Relaxation rate of the Fredrickson–Andersen chain

In equilibrium the sites of an infinite chain independently hold 0 or 1, with probabilities 1/2 and 1/2. Site i is redrawn at rate 1 if at least one of the sets {i − 1} and {i + 1} holds only 1's, and is frozen otherwise. Bound the generator's gap Δ.

All bounds are rounded outwards (lower ones down, upper ones up). The percentage width comes from the printed bounds.

Minus the generator is H = Σhᵢ, where hᵢ = g(1 − average over site i), and the rate g depends on the context, which is written with a dot for that site. A site with 1 on its right is always mobile, so that string can spread to free any site, and only constants are invariant.

On 2 free sites (in parentheses) between fixed ones, the nonzero blocks of H are
0(00,01,10,11)1 (and 1 more with this spectrum): [[1,−1,0,0], [−1,2,0,−1], [0,0,1,−1], [0,−1,−1,2]]/2, characteristic polynomial x(x − 1)(2x² − 4x + 1), eigenvalues 0, (2 − √2)/2, 1, (2 + √2)/2
0(01,10,11)0: [[1,0,−1], [0,1,−1], [−1,−1,2]]/2, eigenvalues 0, 1/2, 3/2
1(00,01,10,11)1: [[2,−1,−1,0], [−1,2,0,−1], [−1,0,2,−1], [0,−1,−1,2]]/2, eigenvalues 0, 1 (×2), 2

On 3 free sites, the slowest blocks of H are
0(000,001,010,011,100,101,110,111)1 (and 1 more with this spectrum): [[1,−1,0,0,0,0,0,0], [−1,2,0,−1,0,0,0,0], [0,0,2,−1,0,0,−1,0], [0,−1,−1,3,0,0,0,−1], [0,0,0,0,2,−1,−1,0], [0,0,0,0,−1,2,0,−1], [0,0,−1,0,−1,0,3,−1], [0,0,0,−1,0,−1,−1,3]]/2, characteristic polynomial x(x − 1)(2x − 3)(8x⁵ − 52x⁴ + 120x³ − 118x² + 46x − 5), eigenvalues 0, 0.173, 0.587, 1, 1.26, …
0(001,010,011,100,101,110,111)0: [[1,0,−1,0,0,0,0], [0,2,−1,0,0,−1,0], [−1,−1,3,0,0,0,−1], [0,0,0,1,0,−1,0], [0,0,0,0,1,0,−1], [0,−1,0,−1,0,3,−1], [0,0,−1,0,−1,−1,3]]/2, characteristic polynomial x(2x² − 4x + 1)(8x⁴ − 40x³ + 64x² − 38x + 7), eigenvalues 0, (2 − √2)/2, 0.342, 0.710, 1.43, …

Upper bounds. A test function Σₓe^(ikx)uₓ gives Δ ≤ f/S, its Dirichlet form over its variance, per site. Below, [w] is 1 where the string w occurs and 0 elsewhere. For u = [000000] at k = 0, f sums probability × rate × |change|² over one direction of each move that contributes: 00000(1→0)1 1/128 × 1/2 × 1; 1(1→0)00000 1/128 × 1/2 × 1. S is the Fourier sum of the covariances at all distances. The best few distinct bounds from each length of string, with k the best multiple of π/2 or π/3 for each u:
u | mean | covariance at distance 0, 1, … | k | S | f | Δ ≤
[0] | 1/2 | 1/4 | 0 | 1/4 | 3/16 | 3/4
[00] | 1/4 | 3/16, 1/16 | 0 | 5/16 | 1/8 | 2/5
[01] | 1/4 | 3/16, −1/16 | 0 | 1/16 | 1/16 | 1
[000] | 1/8 | 7/64, 3/64, 1/64 | 0 | 15/64 | 1/16 | 4/15
[101] | 1/8 | 7/64, −1/64, 1/64 | π | 11/64 | 1/8 | 8/11
[0000] | 1/16 | 15/256, 7/256, 3/256, 1/256 | 0 | 37/256 | 1/32 | 8/37
[00000] | 1/32 | 31/1024, 15/1024, 7/1024, 3/1024, … | 0 | 83/1024 | 1/64 | 16/83
[000000] | 1/64 | 63/4096, 31/4096, 15/4096, 7/4096, … | 0 | 177/4096 | 1/128 | 32/177
Optimizing u on 2, 3, 7, 9 sites (2, 4, 64, 256 parameters, 0.5 s) gives Δ ≤ 0.360, 0.218, 0.119, 0.105 at k = 0.

Lower bounds. Let εₘ be the least nonzero level of m consecutive terms with the worst fixed boundary. Terms more than 1 apart commute, so their products are ≥ 0, and ‖h‖ ≤ 1. Squaring the block and adding its translates, as Knabe did, then gives Δ ≥ (mεₘ − 1)/(m − 1), which no length below makes positive. More flexibly, a semidefinite program makes Σᵢⱼhᵢhⱼ/(m − |i − j|) − γΣhᵢ/m + Y⊗1 − 1⊗Y ≥ 0 on the block, where Y acts on the excited states of m − 1 terms, within each class of strings that they connect. Over all translates Y cancels and only distant products are missing, so H² ≥ γH and Δ ≥ γ.
m | largest matrix | εₘ ≥ | that boundary | unknowns in Y | γ | seconds
2 | 4 | 0.2928 | 0…1 | 3 | fails (≈ −0.37) | 0.01
3 | 8 | 0.1728 | 0…1 | 21 | 0.000685 | 0.03
4 | 16 | 0.1221 | 0…1 | 105 | 0.0321 | 0.06
5 | 32 | 0.0959 | 0…1 | 465 | 0.0354 | 0.2
6 | 64 | 0.0805 | 0…1 | 1953 | 0.0358 | 3
7 | 128 | 0.0705 | 0…1 | 8001 | 0.0359 | 91
8 | 256 | 0.0637 | 0…1 | – | not run | 0.1

What mattered at m = 6. Each version of that inequality is limited by a worst block state (uncertified), whose products at distance 0, 1, … add up to about the best γ, in units of its energy. With Y = 0 it has 6, 19, 25, 25, 19, 6% of its energy on successive terms (averaged over degenerate states), whereas Y forces equal shares.
version | % of its energy in the leading contexts | products by distance | γ
Y = 0 | 0·1: 46, 1·0: 46, 1·1: 8 | 1.000, −1.168, 0.079, 0.005, 0.0003, ≈0 | none
no products beyond distance 1 | 0·1: 41, 1·0: 41, 1·1: 18 | 1.000, −1.105 | none
full | 0·1: 47, 1·0: 47, 1·1: 6 | 1.0000, −1.0282, 0.0608, 0.0031, 0.0001, ≈0 | 0.0358

So 0.0359 ≤ Δ ≤ 0.105, a width of 66% of the upper bound.